The hyperfine ground state of an organic triplet with 17 nuclei

A spin 1, S₁, has H = Σ A S₁·I (model values, MHz) with 1 × ¹⁴N (I = 1, A = 15), 2 × ¹H (I = 1/2, A = 10), 4 × ¹³C (I = 1/2, A = 4), 2 × ¹⁴N (I = 1, A = −2), 1 × ¹⁴N (I = 1, A = −6), 2 × ¹³C (I = 1/2, A = −12), 1 × ¹⁴N (I = 1, A = −20) and 4 × ¹H (I = 1/2, A = −40). Bound the lowest energy E₀.

Bounds are rounded outwards (lower ones down, upper ones up), term by term in the sums for δ. Errors come from the printed bounds.

E₀ is at least the sum of the minima of H's parts, and for spins a ≤ b a dot product lies between −a(b+1) and ab. Nucleus by nucleus, E₀ ≥ −15×1×(1 + 1) − 2×10×(1/2)×(1 + 1) − 4×4×(1/2)×(1 + 1) − 2×2×1×1 − 6×1×1 − 2×12×1×(1/2) − 20×1×1 − 4×40×1×(1/2) = −188.

Call the groups' total spins S₂ to S₉. A star of bonds has no sign problem, so by Perron–Frobenius the ground state has each at its largest size, K = 1 for S₂, 2×1/2 = 1 for S₃, 4×1/2 = 2 for S₄, 2×1 = 2 for S₅, 1 for S₆, 2×1/2 = 1 for S₇, 1 for S₈ and 4×1/2 = 2 for S₉. Lieb–Mattis gives its total spin, S = |1 + 1 + 2 − 2 − 1 − 1 − 1 − 2 − 1| = 4. The collinear state gives E₀ ≤ −1×(15×1 + 10×1 + 4×2 + 2×2 + 6×1 + 12×1 + 20×1 + 40×2) = −155, and group by group E₀ ≥ −15×1×(1 + 1) − 10×1×(1 + 1) − 4×1×(2 + 1) − 2×1×2 − 6×1×1 − 12×1×1 − 20×1×1 − 40×1×2 = −184.

Slice the couplings into nested layers, each with one coupling to a sum of spins S(…):
  5 S₁·S₂ ≥ −5×1×(1 + 1) = −10
  6 S₁·S(2,3) ≥ −6×1×(2 + 1) = −18
  4 S₁·S(2,3,4) ≥ −4×1×(4 + 1) = −20
  −2 S₁·S₅ ≥ −2×1×2 = −4
  −6 S₁·S₆ ≥ −6×1×1 = −6
  −12 S₁·S₇ ≥ −12×1×1 = −12
  −20 S₁·S₈ ≥ −20×1×1 = −20
  −40 S₁·S₉ ≥ −40×1×2 = −80
So E₀ ≥ −170.

The negative couplings give at least −122, and the positive ones can be treated better. Split S₁ into 2 spins 1/2, and minimize each alone. For spin 1/2 and A > 0 the ground state has every group up and the central spin down, mixed with single flip-flops. Its energy is −ΣAK/2 − δ, where the secular equation reads δ = Σ A²K/(2ΣAK + 2δ − A). Here 2ΣAK = 66 and A²K = 15²×1 = 225, 10²×1 = 100, 4²×2 = 32. The right side falls with δ, so upper and lower bounds alternate, starting from half the largest A:
  δ ≤ 7.5 gives δ ≥ 225/66 + 100/71 + 32/77 ≥ 3.409 + 1.408 + 0.415 = 5.232
  δ ≥ 5.232 gives δ ≤ 225/61.464 + 100/66.464 + 32/72.464 ≤ 3.661 + 1.505 + 0.442 = 5.608
  δ ≤ 5.608 gives δ ≥ 225/62.216 + 100/67.216 + 32/73.216 ≥ 3.6164 + 1.4877 + 0.437 = 5.5411
  δ ≥ 5.5411 gives δ ≤ 225/62.0822 + 100/67.0822 + 32/73.0822 ≤ 3.6243 + 1.4908 + 0.4379 = 5.553
So E₀ ≥ −122 − 2×(66/4 + 5.553) = −166.106.

From above, couple spins of sizes a and b to c (a ⊗ b → c), step by step. In a coupled state Sᵢ acts as gᵢS(X) (projection theorem), with g = 1 at first. Joining X to Y adds the energy G times the product S(X)·S(Y), where G = Σ A gᵢgⱼ over the bonds between them:
  Align S(1,6,7,8,9) to 6: g = 1/6 for spin 1 and 1/3 for spin 2, inner bonds −6×1 − 12×1 − 20×1 − 40×2 = −118.
  Align S(2,3,4) to 4: g = 1/4 for spin 1 and 1/2 for spin 2.
  S(1,6,7,8,9) with S(2,3,4), 6 ⊗ 4 → 2: product (6 − 42 − 20)/2 = −28, G = 15×(1/6)×(1/4) + 10×(1/6)×(1/4) + 4×(1/6)×(1/2) = 1.375, energy −38.5; g scales by (42 − 28)/6 = 7/3 and −4/3.
  S(1,2,3,4,6,7,8,9) with S₅, 2 ⊗ 2 → 4: product (20 − 6 − 6)/2 = 4, G = −2×(7/18) = −7/9, energy −28/9.
So E₀ ≤ −118 − 38.5 − 28/9 = −2873/18, with S = 4.

Diagonalizing 5346 states certifies −161.175 ≤ E₀ ≤ −161.174 MHz. Measured from the upper end, and relative to the 6.174 that it gains below the collinear state, the errors are 434% for nuclei, 370% for groups, 143% for layers, 80% for δ and 25% for the coupled state. At total Sᶻ = 4, ⟨Sᶻ⟩ ≈ 0.804 for S₁, −0.745 for S₂, −0.758 for S₃, −1.558 for S₄, 1.938 for S₅, 0.915 for S₆, 0.879 for S₇, 0.857 for S₈ and 1.669 for S₉, which add up to it apart from rounding.